Ground-state phase diagram of the Ising model on the trellis lattice

The infinite trellis lattice has sites (0,0), (0,1), repeated with periods (2,0) and (1,2), with metric R² = x² + 3y². Each site has a spin σ = ±1, and H = Σ J σᵢσⱼ + Σ Y σᵢσⱼσₖσₗ, counting each pair once, with couplings labelled by symmetry class. Y acts on every image of the rectangle (0,0), (2,0), (0,1), (2,1) (1/2 per site).

class | R² | example | pairs per site
1 | 3 | (0,0) to (0,1) | 1/2
2 | 4 | (1,−1) to (0,0) | 1
2′ | 4 | (0,0) to (2,0) | 1

Bound the ground-state energy per site, E₀, for all real J₁, J₂, J₂′ and Y.

With spatial averages C = ⟨σᵢσⱼ⟩ and U = ⟨σᵢσⱼσₖσₗ⟩, the energy per site is E = (1/2)J₁C₁ + J₂C₂ + J₂′C₂′ + (1/2)YU. An inequality that holds in every state of a small cluster can be averaged over all the cluster's symmetry images. That makes it a linear constraint on these moments in any configuration, periodic or not. Below, a, b, c, … are the values on a cluster's sites, in order, and brackets give the classes of their pairs.

On the equilateral triangle a (1,−1), b (0,0), c (2,0) [ab, ac in class 2; bc in 2′], ⟨(b+c−a)²⟩ = 3 − 4C₂ + 2C₂′ ≥ 1, as the sum is odd, so L₁ = 1 − 2C₂ + C₂′ ≥ 0.
On the sites of L₁, (a+b+c)² ≥ 1 gives L₂ = 1 + 2C₂ + C₂′ ≥ 0.
On the rectangle a (0,0), b (2,0), c (0,1), d (2,1), add these lines, whose means follow the arrows:
  −(ac + bd) → −2C₁
  abcd → U
Over 2⁴ states the least sum is −1, so L₃ = 1 − 2C₁ + U ≥ 0.
On the sites of L₃, add:
  −(ab + cd) → −2C₂′
  abcd → U
Over 2⁴ states the least sum is −1, so L₄ = 1 − 2C₂′ + U ≥ 0.
On the sites of L₃, add:
  ab + cd → 2C₂′
  abcd → U
Over 2⁴ states the least sum is −1, so L₅ = 1 + 2C₂′ + U ≥ 0.
On the sites of L₃, add:
  ac + bd → 2C₁
  abcd → U
Over 2⁴ states the least sum is −1, so L₆ = 1 + 2C₁ + U ≥ 0.

These, with the obvious 1 − U ≥ 0, enclose a polytope with 8 vertices. As E is linear, its least value at a vertex bounds E₀ from below.

vertex | k with Lₖ = 0 | C₁ | C₂ | C₂′ | U | E
I | 1, 3, 4 | 1 | 1 | 1 | 1 | (J₁ + 2J₂ + 2J₂′ + Y)/2
II | 2, 4, 6 | −1 | −1 | 1 | 1 | (2J₂′ + Y − J₁ − 2J₂)/2
III | 1, 2, 3, 5 | 1 | 0 | −1 | 1 | (J₁ − 2J₂′ + Y)/2
IV | 2, 3, 4 | 1 | −1 | 1 | 1 | (J₁ − 2J₂ + 2J₂′ + Y)/2
V | 1, 4, 6 | −1 | 1 | 1 | 1 | (2J₂ + 2J₂′ + Y − J₁)/2
VI | 1, 2, 5, 6 | −1 | 0 | −1 | 1 | (Y − J₁ − 2J₂′)/2
VII | 1, 3, 4, 5, 6 | 0 | 1/2 | 0 | −1 | (J₂ − Y)/2
VIII | 2, 3, 4, 5, 6 | 0 | −1/2 | 0 | −1 | (−J₂ − Y)/2

Periodic structures realize these:
I: σ = +1 everywhere.
II: σ = −1 only where y ≡ 0 mod 2 (2-site cell).
III: σ = −1 only where 2x − y ≡ 0, 7 mod 8 (4-site cell).
IV: σ = −1 only where x ≡ 0 mod 2 (4-site cell).
V: σ = −1 only where x + y ≡ 0 mod 2 (4-site cell).
VI: σ = −1 only where 2x − y ≡ 0, 3 mod 8 (4-site cell).
VII: σ = −1 only at (0,0), (1,3), with periods (4,0), (2,4) (8-site cell).
VIII: σ = −1 only at (1,−1), (0,0), (0,1), (2,1), with periods (4,0), (2,4) (8-site cell).

As all 8 are realized, the bound is always exact. A realized vertex is a ground state wherever no adjacent vertex (in brackets) is lower, for example:
VI: 2J₂′ ≥ J₂ (II), J₁ ≥ 0 (III), J₂ + 2J₂′ ≥ 0 (V), J₁ + J₂ + 2J₂′ ≥ 2Y (VII), J₁ + 2J₂′ ≥ J₂ + 2Y (VIII).
VII: J₁ + J₂ + 2J₂′ + 2Y ≥ 0 (I), J₁ + 2Y ≥ J₂ + 2J₂′ (III), J₂ + 2J₂′ + 2Y ≥ J₁ (V), 2Y ≥ J₁ + J₂ + 2J₂′ (VI), J₂ ≤ 0 (VIII).
VIII: 2J₂′ + 2Y ≥ J₁ + J₂ (II), J₁ + J₂ + 2Y ≥ 2J₂′ (III), J₁ + 2J₂′ + 2Y ≥ J₂ (IV), J₂ + 2Y ≥ J₁ + 2J₂′ (VI), J₂ ≥ 0 (VII).

The last table starts from the box in which each moment has its own range, and admits the Lₖ by cluster size. It counts the region's vertices and those that a structure realizes. The searches whose results were kept took 0.4 s.

inequalities | vertices | realized | relative volume
none | 16 | 4 | 6.00
up to 3 sites | 12 | 6 | 3.00
up to 4 sites | 8 | 8 | 1.00